Traces of powers of H for the XY model in a field on a triangle

Each site has a spin ½ with Pauli matrices X, Y, Z, and a string is a product of these. From symmetries and four moments of the spectrum, bound the lowest eigenvalue E₀ of
  (a) H = −X₁X₂ − X₁X₃ − X₂X₃ + 3Y₁Y₂ + 3Y₁Y₃ + 3Y₂Y₃ − Z₁ − Z₂ − Z₃
  (b) H = −X₁X₂ − X₁X₃ − X₂X₃ − Y₁Y₂ − Y₁Y₃ − Y₂Y₃ − 2Z₁ − 2Z₂ − 2Z₃

Bounds are rounded outwards (lower ones down, upper ones up). Percentages come from the rounded numbers as printed.

(a) Let τ be the trace divided by 8, which picks out the constant term. Then τ(H) = 0 and τ(H²) = 1 + 1 + 1 + 9 + 9 + 9 + 1 + 1 + 1 = 33. The commuting pairs give
  2(−X₁X₂)(−X₁X₃) = 2X₂X₃
  2(−X₁X₂)(−X₂X₃) = 2X₁X₃
  2(−X₁X₂)(3Y₁Y₂) = 6Z₁Z₂
  2(−X₁X₂)(−Z₃) = 2X₁X₂Z₃
  2(−X₁X₃)(−X₂X₃) = 2X₁X₂
  2(−X₁X₃)(3Y₁Y₃) = 6Z₁Z₃
  2(−X₁X₃)(−Z₂) = 2X₁Z₂X₃
  2(−X₂X₃)(3Y₂Y₃) = 6Z₂Z₃
  2(−X₂X₃)(−Z₁) = 2Z₁X₂X₃
  2(3Y₁Y₂)(3Y₁Y₃) = 18Y₂Y₃
  2(3Y₁Y₂)(3Y₂Y₃) = 18Y₁Y₃
  2(3Y₁Y₂)(−Z₃) = −6Y₁Y₂Z₃
  2(3Y₁Y₃)(3Y₂Y₃) = 18Y₁Y₂
  2(3Y₁Y₃)(−Z₂) = −6Y₁Z₂Y₃
  2(3Y₂Y₃)(−Z₁) = −6Z₁Y₂Y₃
  2(−Z₁)(−Z₂) = 2Z₁Z₂
  2(−Z₁)(−Z₃) = 2Z₁Z₃
  2(−Z₂)(−Z₃) = 2Z₂Z₃
so H² = 33 + 2X₂X₃ + 2X₁X₃ + 8Z₁Z₂ + 2X₁X₂Z₃ + 2X₁X₂ + 8Z₁Z₃ + 2X₁Z₂X₃ + 8Z₂Z₃ + 2Z₁X₂X₃ + 18Y₂Y₃ + 18Y₁Y₃ − 6Y₁Y₂Z₃ + 18Y₁Y₂ − 6Y₁Z₂Y₃ − 6Z₁Y₂Y₃. Pairing equal strings, τ(H³) = −2 − 2 − 2 + 3·18 + 3·18 + 3·18 = 156 and τ(H⁴) = 33² + 2² + 2² + 8² + 2² + 2² + 8² + 2² + 8² + 2² + 18² + 18² + 6² + 18² + 6² + 6² = 2385.

By Samuelson's inequality, a value taken by a fraction w of a list is within √(variance·(1/w − 1)) of its mean. With w = 1/8, E₀ ≥ −√(33·7) = −√231 ≥ −15.1987.

The same inequality holds for the spectrum of (H − 7/2)². For (H − a)², the mean is τ(H²) + a² and the variance is τ(H⁴) − τ(H²)² − 4aτ(H³) + 4a²τ(H²). Here the mean is 33 + 49/4 = 181/4 and the variance is 2385 − 1089 − 2184 + 1617 = 729. So (E₀ − 7/2)² ≤ 181/4 + √(729·7) = 181/4 + 27√7, and E₀ ≥ −7.3021.

The best mixed state proportional to (H − b)² has as its energy the lower root of τ(H²)x² − τ(H³)x − τ(H²)². From 33x² − 156x − 1089 = 0, E₀ ≤ −3.8481. To do better, take the state (unnormalized, with Z = 1 on ↑):
  3|↑↑↑⟩ + |↑↓↓⟩ + |↓↑↓⟩ + |↓↓↑⟩ on sites 1, 2 and 3, with ⟨Z₁⟩ = ⟨Z₂⟩ = ⟨Z₃⟩ = ⟨X₁X₂⟩ = ⟨X₁X₃⟩ = ⟨X₂X₃⟩ = 2/3, ⟨Y₁Y₂⟩ = ⟨Y₁Y₃⟩ = ⟨Y₂Y₃⟩ = −1/3
This gives ⟨H⟩ = −2/3 − 2/3 − 2/3 + 3·(−1/3) + 3·(−1/3) + 3·(−1/3) − 2/3 − 2/3 − 2/3 = −7.

Hence −7.3021 ≤ E₀ ≤ −7, a gap of 4.3% of the trial energy's depth below the spectrum's mean (at 0). Numerically (uncertified) E₀ ≈ −7.0000, so the lower bound has all of the slack.

(b) Here τ(H²) = 1 + 1 + 1 + 1 + 1 + 1 + 4 + 4 + 4 = 18. The commuting pairs give
  2(−X₁X₂)(−X₁X₃) = 2X₂X₃
  2(−X₁X₂)(−X₂X₃) = 2X₁X₃
  2(−X₁X₂)(−Y₁Y₂) = −2Z₁Z₂
  2(−X₁X₂)(−2Z₃) = 4X₁X₂Z₃
  2(−X₁X₃)(−X₂X₃) = 2X₁X₂
  2(−X₁X₃)(−Y₁Y₃) = −2Z₁Z₃
  2(−X₁X₃)(−2Z₂) = 4X₁Z₂X₃
  2(−X₂X₃)(−Y₂Y₃) = −2Z₂Z₃
  2(−X₂X₃)(−2Z₁) = 4Z₁X₂X₃
  2(−Y₁Y₂)(−Y₁Y₃) = 2Y₂Y₃
  2(−Y₁Y₂)(−Y₂Y₃) = 2Y₁Y₃
  2(−Y₁Y₂)(−2Z₃) = 4Y₁Y₂Z₃
  2(−Y₁Y₃)(−Y₂Y₃) = 2Y₁Y₂
  2(−Y₁Y₃)(−2Z₂) = 4Y₁Z₂Y₃
  2(−Y₂Y₃)(−2Z₁) = 4Z₁Y₂Y₃
  2(−2Z₁)(−2Z₂) = 8Z₁Z₂
  2(−2Z₁)(−2Z₃) = 8Z₁Z₃
  2(−2Z₂)(−2Z₃) = 8Z₂Z₃
so H² = 18 + 2X₂X₃ + 2X₁X₃ + 6Z₁Z₂ + 4X₁X₂Z₃ + 2X₁X₂ + 6Z₁Z₃ + 4X₁Z₂X₃ + 6Z₂Z₃ + 4Z₁X₂X₃ + 2Y₂Y₃ + 2Y₁Y₃ + 4Y₁Y₂Z₃ + 2Y₁Y₂ + 4Y₁Z₂Y₃ + 4Z₁Y₂Y₃. Pairing equal strings, τ(H³) = −2 − 2 − 2 − 2 − 2 − 2 = −12 and τ(H⁴) = 18² + 2² + 2² + 6² + 4² + 2² + 6² + 4² + 6² + 4² + 2² + 2² + 4² + 2² + 4² + 4² = 552.

With w = 1/8, E₀ ≥ −√(18·7) = −3√14 ≥ −11.2250.

The same inequality holds for the spectrum of (H − 1)². Here the mean is 18 + 1 = 19 and the variance is 552 − 324 + 48 + 72 = 348. So (E₀ − 1)² ≤ 19 + √(348·7) = 19 + 2√609, and E₀ ≥ −7.2678.

From 18x² + 12x − 324 = 0, E₀ ≤ −4.5890. To do better, take the state with Z₁ = Z₂ = Z₃ = 1. Only products of the fixed strings have nonzero means, so ⟨X₁X₂⟩ = ⟨X₁X₃⟩ = ⟨X₂X₃⟩ = ⟨Y₁Y₂⟩ = ⟨Y₁Y₃⟩ = ⟨Y₂Y₃⟩ = 0. This gives ⟨H⟩ = −2 − 2 − 2 = −6.

Hence −7.2678 ≤ E₀ ≤ −6, a gap of 21% of the trial energy's depth below the spectrum's mean (at 0). Numerically E₀ ≈ −6.0000, so the lower bound has all of the slack.